Relaxation rate of a birth–death process with cooperative self-activation

A count n = 0, 1, 2, … rises by one at rate b(n) = 4 + 6n²/(n² + 36) (inflow + cooperative self-activation) and falls by one at rate d(n) = n + 0.02n(n − 1)(n − 2) (decay + three-body loss). Bound the generator's gap Δ, with no cut-off on n.

Bounds are rounded outwards (lower ones down, upper ones up), and the constant B in Hardy's inequality is rounded up. Percentages come from the printed bounds.

For any observable f, the differences f(n+1) − f(n) decay under a tridiagonal matrix whose row n is −d(n), a(n) = b(n) + d(n+1), −b(n+1). Constants drop out, so its lowest level is Δ. A positive trial vector with successive ratios v(n) gives Chen's Barta-type bound Δ ≥ inf κ(n), κ = a(n) − d(n)/v(n−1) − b(n+1)v(n).
With v = 1, κ = (3n⁶ + 3n⁵ + 263n⁴ + 97n³ + 7430n² − 21996n + 55800)/[50(n² + 36)(n² + 2n + 37)], and runs 31/37, 0.562, 0.52, 0.714, 1.11, 1.66, …. Its least value is at n = 2, so Δ ≥ 13/25.

From π(n+1)/π(n) = b(n)/d(n+1), the equilibrium π runs 0.013, 0.053, 0.111, 0.163, 0.189, 0.178, 0.137, 0.086, 0.043, 0.018, 0.0060, …, with median 4. Hardy's inequality gives Δ ≥ 1/(4B), where B is the largest product of a tail's probability and the resistance Σ1/(πb) between it and the median. From the unrounded π, the largest on each side are 0.1770 × 3.146 for n ≤ 2 and 0.2923 × 1.772 for n ≥ 6. So Δ ≥ 1/(4 × 0.557) ≥ 0.448.

To force κ ≥ x, take p(n) = b(n+1)v(n) from the pivots p(n) = a(n) − x − b(n)d(n)/p(n−1). Long values of b, d and a are shown to five digits, but used unrounded:
n | b | d | a | p at x = 1.27, rounded down | at 1.28, up
0 | 4 | 0 | 5 | 3.73 | 3.72
1 | 154/37 | 1 | 228/37 | 3.776 | 3.764
2 | 4.6 | 2 | 7.72 | 4.013 | 3.996
3 | 5.2 | 3.12 | 9.68 | 4.367 | 4.34
4 | 76/13 | 4.48 | 783/65 | 4.778 | 4.732
5 | 394/61 | 6.2 | 4532/305 | 5.207 | 5.117
6 | 7 | 8.4 | 18.2 | 5.637 | 5.429
7 | 634/85 | 11.2 | 9426/425 | 6.089 | 5.512
8 | 7.84 | 14.72 | 26.92 | 6.697 | 4.703
9 | 106/13 | 19.08 | 2116/65 | 8.053 | −1.806
10 | 143/17 | 24.4 | 3333/85 | 12.45 | –
11 | 1354/157 | 30.8 | 47.024 | – | –
As p(10) ≥ b(11), continue with v = 1. Then κ(11 + j) − 1.27 ≥ (6j⁶ + 402j⁵ + 11619j⁴ + 184476j³ + 1690833j² + 8409384j + 17391780)/[100(j² + 22j + 157)(j² + 24j + 180)] ≥ 0, so Δ ≥ 1.27. The pivot −1.806 shows that a finite block has a level at or below 1.28, so Δ ≤ 1.28.

The same two tests, with x optimized:
pivots kept | tail v | Δ ≥ | Δ ≤ | width over the best upper bound | seconds
2 | 1 | 0.519 | 3.46 | 231% | 0.2
4 | 1 | 0.635 | 2.10 | 115% | 0.2
6 | 1 | 1.00 | 1.54 | 42% | 0.2
8 | 1 | 1.232 | 1.330 | 7.7% | 0.2
10 | 1 | 1.2698 | 1.2786 | 0.69% | 0.2
12 | 1 | 1.27240 | 1.27278 | 0.030% | 0.2
14 | 1 | 1.27249 | 1.27250 | <0.001% | 0.2

So 1.27249 ≤ Δ ≤ 1.27250, a width of under 0.001% of the upper bound. Hardy reaches 35% of that bound, and v = 1 reaches 41%. The test function n has ⟨b⟩/Var n ≈ 6.04/4.08, about 1.16 times that bound (uncertified).